Building a superpotential for the tanh-regularized Coulomb potential, one function at a time

In the continuum in three dimensions, H = −½∇² + V(r) in atomic units, with V(r) = −tanh(2r)/r. Bound the lowest level E with ℓ = 0 and with ℓ = 1 by factorizing H. Errors are relative to the binding energy.

Bounds are rounded outwards (lower ones down, upper ones up). Errors come from the printed numbers, unless stated otherwise.

For ℓ = 0 and any φ(r), let A = d/dr − 1/r + φ. On reduced radial functions H = ½A†A + L, where L = V + ½(φ′ + 2φ/r − φ²), so E ≥ inf L (Barta), as A†A ≥ 0. If the solution of Au = 0 has a finite norm and energy, it gives the upper bound ⟨L⟩. Maximizing inf L is a convex problem. Of 27 candidate terms, each step adds the one that does best and can be rounded and proved in interval arithmetic, with near ties going to the shorter formula. A few of the others, picked by rank, are compared with it, using unrounded and uncertified optima. The tables give each step's bounds, L at a few radii, and the time to round and prove the lower bound. Errors are measured from the middle of the node count's interval.

1. Alone, r/√(0.25 + r²) leaves an error of 9.3%. Using r e^(−0.5r) instead would make it 1.5 times as large, and using a constant instead would make it 2.4 times as large. With φ = 0.86r/√(0.25 + r²), L = −tanh(2r)/r + 1.29/√(0.25 + r²) − 0.3698r²/(0.25 + r²) − 0.43r²/(0.25 + r²)^(3/2) ≥ −0.426, tightest at r ≈ 1.4. Here u = r exp(−0.86√(0.25 + r²)).
2. Adding r/√(1 + r²) removes 88% of the error. That gain would be 85% as large with r e^(−2r), under 1% with 1/√r and under 1% with a constant. With φ = 0.35r/√(0.25 + r²) + 0.517r/√(1 + r²), L = −tanh(2r)/r + 0.525/√(0.25 + r²) + 0.7755/√(1 + r²) − 0.06125r²/(0.25 + r²) − 0.18095r²/√(0.25 + 1.25r² + r⁴) − 0.1336445r²/(1 + r²) − 0.175r²/(0.25 + r²)^(3/2) − 0.2585r²/(1 + r²)^(3/2) ≥ −0.3943, tightest at r ≈ 0.83 and 3.2. Here u = r exp(−0.517√(1 + r²) − 0.35√(0.25 + r²)).
3. Adding r e^(−4r²) removes 75% of the error. That gain would be 77% as large with r e^(−2r), under 1% with 1/√r and under 1% with a constant. With φ = 0.34r/√(0.25 + r²) + 0.5202r/√(1 + r²) − 0.083r e^(−4r²), φ′ = 0.68/(1 + 4r²)^(3/2) + 0.5202/(1 + r²)^(3/2) + 0.083(8r² − 1)e^(−4r²) and L ≥ −0.391, tightest at r ≈ 0.49, 1.1 and 2.8.

A validated node count gives −0.38990052 < E < −0.38990051.
step | lower | error | upper | error | L(0.3) | L(0.91) | L(1.7) | L(2.9) | L(6) | time
1 | −0.426 | 9.3% | −0.3869 | 0.77% | 0.129 | −0.402 | −0.423 | −0.407 | −0.391 | 10 ms
2 | −0.3943 | 1.1% | −0.389849 | 0.013% | −0.3009 | −0.3939 | −0.3910 | −0.3942 | −0.3909 | 40 ms
3 | −0.391 | 0.28% | −0.3898992 | 0.00034% | −0.3790 | −0.3900 | −0.3897 | −0.3909 | −0.3862 | 70 ms

Refitting without one term multiplies the final unrounded error by 42 (r/√(0.25 + r²)), 34 (r/√(1 + r²)) and 4.5 (r e^(−4r²)). At step 3 the dual optimum (uncertified), the lowest-energy distribution that these terms can't rule out, puts probabilities 0.083, 0.414 and 0.503 at r ≈ 0.480, 1.12 and 2.80. Its ⟨r⟩ ≈ 1.91 and ⟨V⟩ ≈ −0.670 compare with the true 1.91 and −0.670.

For ℓ = 1, L = V + ½(φ′ + 4φ/r − φ²).

1. Alone, a constant leaves an error of 0.55%. Using 1/(20 + r) instead would make it 16 times as large, and using e^(−0.05r) instead would make it 19 times as large. With φ = 0.5, L = 1/r − 0.125 − tanh(2r)/r ≥ −0.125, tightest at r = ∞. Here u = r² exp(−0.5r).
2. Adding e^(−r) removes 13% of the error. That gain would be 55% as large with r/√(1 + r²). With φ = 0.4996 − 0.02e^(−r), L = 0.9992/r − 0.12480008 − tanh(2r)/r − 0.04e^(−r)/r + 0.019992e^(−r) − 0.0002e^(−2r) ≥ −0.12491, tightest at r ≈ 2.0 and 6.5. Here u = r² exp(−0.4996r − 0.02e^(−r)).
3. Adding r e^(−r²) removes 37% of the error. That gain would be 31% as large with r e^(−r). With φ = 0.4983 − 0.036e^(−r) − 0.03r e^(−r²), L = 0.9966/r − 0.124151445 − tanh(2r)/r − 0.072e^(−r)/r + 0.0359388e^(−r) − 0.000648e^(−2r) − 0.075e^(−r²) + 0.014949r e^(−r²) + 0.03r²e^(−r²) − 0.00108r e^(−r(1 + r)) − 0.00045r²e^(−2r²) ≥ −0.12469, tightest at r ≈ 1.3 and 4.8.

A validated node count gives −0.1243161 < E < −0.1243160.
step | lower | error | upper | error | L(1) | L(2.8) | L(4.7) | L(7.3) | L(10) | time
1 | −0.125 | 0.55% | −0.124262 | 0.043% | −0.0890 | −0.12499 | −0.12500 | −0.12500 | −0.12500 | 6 ms
2 | −0.12491 | 0.48% | −0.124276 | 0.032% | −0.0970 | −0.12473 | −0.12487 | −0.12490 | −0.12488 | 20 ms
3 | −0.12469 | 0.30% | −0.124297 | 0.015% | −0.11620 | −0.12466 | −0.12469 | −0.12460 | −0.12449 | 40 ms

These factorizations alone put the excitation energy between 0.2652 and 0.2668.